Certifying the spin gap of benzo[c]phenanthrene in the Hubbard model

The molecule is C₁₈H₁₂, with the SMILES c1ccc2c(c1)ccc1ccc3ccccc3c12. Its 18 carbons, numbered in that order, have one π orbital each, and the 21 bonds are 1–2–3–4–5–6, 7–8–…–18, 1–6, 4–18, 5–7, 9–18 and 12–17. The Hamiltonian is H = −t Σ hᵢⱼ + U Σ nᵢ↑nᵢ↓, where hᵢⱼ = Σσ (c†ᵢσ cⱼσ + h.c.) hops along a bond. Here t = 1 and U = 3, so energies are in units of t.

For 18 π electrons in this finite lattice model, E(M) is the lowest energy with Sᶻ = M, that is, with total spin at least M. Is the ground state a singlet, and by what margin?

Bounds are rounded outwards (lower ones down, upper ones up). Gaps and ratios come from the rounded numbers.

The Hückel levels are ±2.507, ±2.136, ±1.769, ±1.414 (twice), ±1.123, ±1, ±0.662 and ±0.568, so 18 free electrons close a shell below a gap of 1.136. Atoms 1, 3, 5, 8, 10, 12, 14, 16 and 18 form one sublattice, against nine in the other, so Lieb's theorem gives S = 0, but not the size of the gap.

Free electrons have −25.19 at M = 0 and −24.05 at M = 1. With the interaction, matrix-product states of bond dimension 200 give E(0) ≤ −14.306 and E(1) ≤ −13.611.

The trial states suggest Δ = E(1) − E(0) ≈ 0.695, but a positive lower bound on Δ needs a lower bound on E(1) above −14.306. We minimize ⟨H⟩ over moments for which ⟨A†B⟩ is a positive semidefinite matrix, and verify the dual solution in interval arithmetic. The sector enters as ⟨A†Z⟩ = 0 for Z = Σnᵢ − 18 and, for M = 1, the total Sᶻ − 1. Moments are averaged over particle–hole conjugation and the twofold symmetry of H. Rung 0 draws A and B from 1, cᵢσ, nᵢ, nᵢ↑nᵢ↓, cᵢ↑cᵢ↓ and the spins Sᵢ, and each later rung adds a family, all together with adjoints, spin-rotated images and i ↔ j.

rung | added | moments | seconds | E(0) ≥ | E(1) ≥ | Δ ≥ | Δ ≤
0 | – | 375 and 660 | 0.5 | −25.188 | −24.053 | −9.747 | 11.577
1 | nᵢ↓cᵢ↑ on the 18 atoms | 488 and 895 | 0.9 | −15.592 | −15.187 | −0.881 | 1.981
2 | Sᶻᵢcⱼ↑ + S⁻ᵢcⱼ↓ on the 21 bonds | 1020 and 2013 | 7.0 | −14.926 | −14.423 | −0.117 | 1.315
3 | nᵢcⱼ↑ on the 21 bonds | 1912 and 3835 | 43 | −14.909 | −14.383 | −0.077 | 1.298

No rung proves Δ > 0: the last leaves 0.772 between the bounds on E(1), which is 1.1 times the expected gap. The differences of each rung's two lower bounds, 0.405, 0.503 and 0.526 from rung 1 on, are only estimates. At rung 2, a rotation-invariant mixture with only ⟨S²⟩ ≥ 2 has 1020 moments and gives E(1) ≥ −14.926, a loss of 0.503.

Some uncertified moments at rung 3, beside the symmetry-averaged trial states', are:

moment | M = 0, optimum | M = 0, trial | M = 1, optimum | M = 1, trial
⟨Sᶻ₁⟩ | 0.000 | 0.000 | 0.042 | 0.037
⟨Sᶻ₂⟩ | 0.000 | 0.000 | 0.045 | 0.035
⟨Sᶻ₃⟩ | 0.000 | 0.000 | 0.073 | 0.085
⟨Sᶻ₄⟩ | 0.000 | 0.000 | 0.024 | 0.005
⟨Sᶻ₅⟩ | 0.000 | 0.000 | 0.024 | 0.010
⟨Sᶻ₆⟩ | 0.000 | 0.000 | 0.077 | 0.081
⟨Sᶻ₇⟩ | 0.000 | 0.000 | 0.086 | 0.108
⟨Sᶻ₈⟩ | 0.000 | 0.000 | 0.068 | 0.062
⟨h₁₂⟩ | 1.091 | 1.079 | 1.110 | 1.138
⟨h₁₆⟩ | 1.214 | 1.258 | 1.111 | 1.095
⟨h₂₃⟩ | 1.210 | 1.256 | 1.103 | 1.089
⟨h₃₄⟩ | 1.031 | 1.019 | 1.019 | 1.028
⟨h₄₅⟩ | 0.957 | 1.027 | 0.895 | 0.930
⟨h₄,₁₈⟩ | 0.905 | 0.876 | 0.907 | 0.887
⟨h₅₆⟩ | 1.018 | 1.009 | 0.994 | 1.012
⟨h₅₇⟩ | 0.955 | 0.913 | 0.970 | 0.929

For other values of U the first rungs give these lower bounds on Δ.

U | E(0) ≤ | E(1) ≤ | difference | rung 1 | rung 2
1 | −20.969 | −19.927 | 1.042 | 0.545 | 0.768
2 | −17.336 | −16.447 | 0.889 | −0.204 | 0.330
4 | −11.878 | −11.358 | 0.520 | −1.395 | −0.500
8 | −6.655 | −6.450 | 0.205 | −1.827 | −0.895
16 | −3.449 | −3.352 | 0.097 | −1.221 | −0.602